Proving the ground-state spin of a dimer of σ-, π- and δ-bonded ions with 10 electrons as Hund's coupling varies

The cluster has eight orbitals and 10 electrons, with model parameters in eV:
- ion A: orbitals σ, π, π′ and δ at ε = 0; U = 2, J = 0.3
- ion B: orbitals σ, π, π′ and δ at ε = −2; U = 2, J = 0.3
Each atom has Σ εᵢnᵢ + U Σ nᵢ↑nᵢ↓, plus Kanamori's (U − 5J/2)nᵢnⱼ − 2J Sᵢ·Sⱼ + J(c†ᵢ↑c†ᵢ↓cⱼ↓cⱼ↑ + h.c.) for each pair of its orbitals. The hopping −t Σσ (c†ᵢσ cⱼσ + h.c.) has t = 0.4 for A(σ)–B(σ); t = 0.2 for A(π)–B(π) and A(π′)–B(π′); t = 0.05 for A(δ)–B(δ).

Let H(λ) be this Hamiltonian with J multiplied by λ. E(S) is the finite model's lowest energy with 10 electrons and total spin S. Which spin is lowest at each point of 0.2 ≤ λ ≤ 0.6?

Lower bounds are rounded down, intervals where the spin is proved are rounded inwards, and those that contain a crossing outwards. Percentages come from the printed intervals.

Values on a grid prove nothing in between, but each E is a minimum of functions linear in λ, and so is concave. It therefore lies above the chord through any two lower bounds, between their points, and below the straight line ⟨H(λ)⟩ of any one trial state, whose slope is that state's energy of the J terms per unit λ. The lower bounds below come from verified Cholesky factorizations (the numbers of multiplets are 1176 for S = 0 and 1512 for S = 1; 5.1 s in all), and the lines from the lowest state at each point, rounded upwards.

λ | E(0) ≥ | line above E(0) | E(1) ≥ | line above E(1) | other spins ≥
0.2 | 26.2647 | 28.9624 − 13.4884λ | 26.2843 | 29.069 − 13.923λ | 26.3498
0.242 | 25.6963 | 28.9821 − 13.5772λ | 25.6967 | 29.099 − 14.0585λ | 25.7524
0.25 | 25.5876 | 28.986 − 13.5932λ | 25.5841 | 29.1053 − 14.0844λ | 25.6383
0.4 | 23.5292 | 29.0631 − 13.8344λ | 23.4366 | 29.2491 − 14.5309λ | 23.4774
0.6 | 20.7416 | 29.1545 − 14.0213λ | 20.4892 | 29.429 − 14.8995λ | 20.5340

The lines above E(1) from λ = 0.4 and 0.6 meet at λ ≈ 0.488063, at a height of 22.1571. The nearest rival chord, under the other spins, is at 22.1814 there and clears both ends too, so S = 1 on that whole interval. Between λ = 0.2 and 0.242, the chord under E(1) minus the line 28.9624 − 13.4884λ above E(0) goes from 0.01958 to −0.0015072, which gives S = 0 from 0.2 up to 0.238. The points were chosen one at a time, each near the middle of a long stretch that was still open. Using every interval's chords and the lines from its two ends, they decide this much:

point added | proved | share of the range left open
0.2 and 0.6 | S = 0 on (0.2, 0.219); S = 1 on (0.476, 0.6) | 64%
0.4 | S = 0 on (0.2, 0.226); S = 1 on (0.281, 0.6) | 14%
0.25 | S = 0 on (0.2, 0.2412); S = 1 on (0.2438, 0.6) | 0.65%
0.242 | S = 0 on (0.2, 0.2425); S = 1 on (0.2432, 0.6) | 0.18%

The singlet and the triplet cross somewhere in 0.2425 ≤ λ ≤ 0.2432. At λ = 0.242 their lines' slopes are −13.5772 and −14.0585, so raising λ favours the triplet.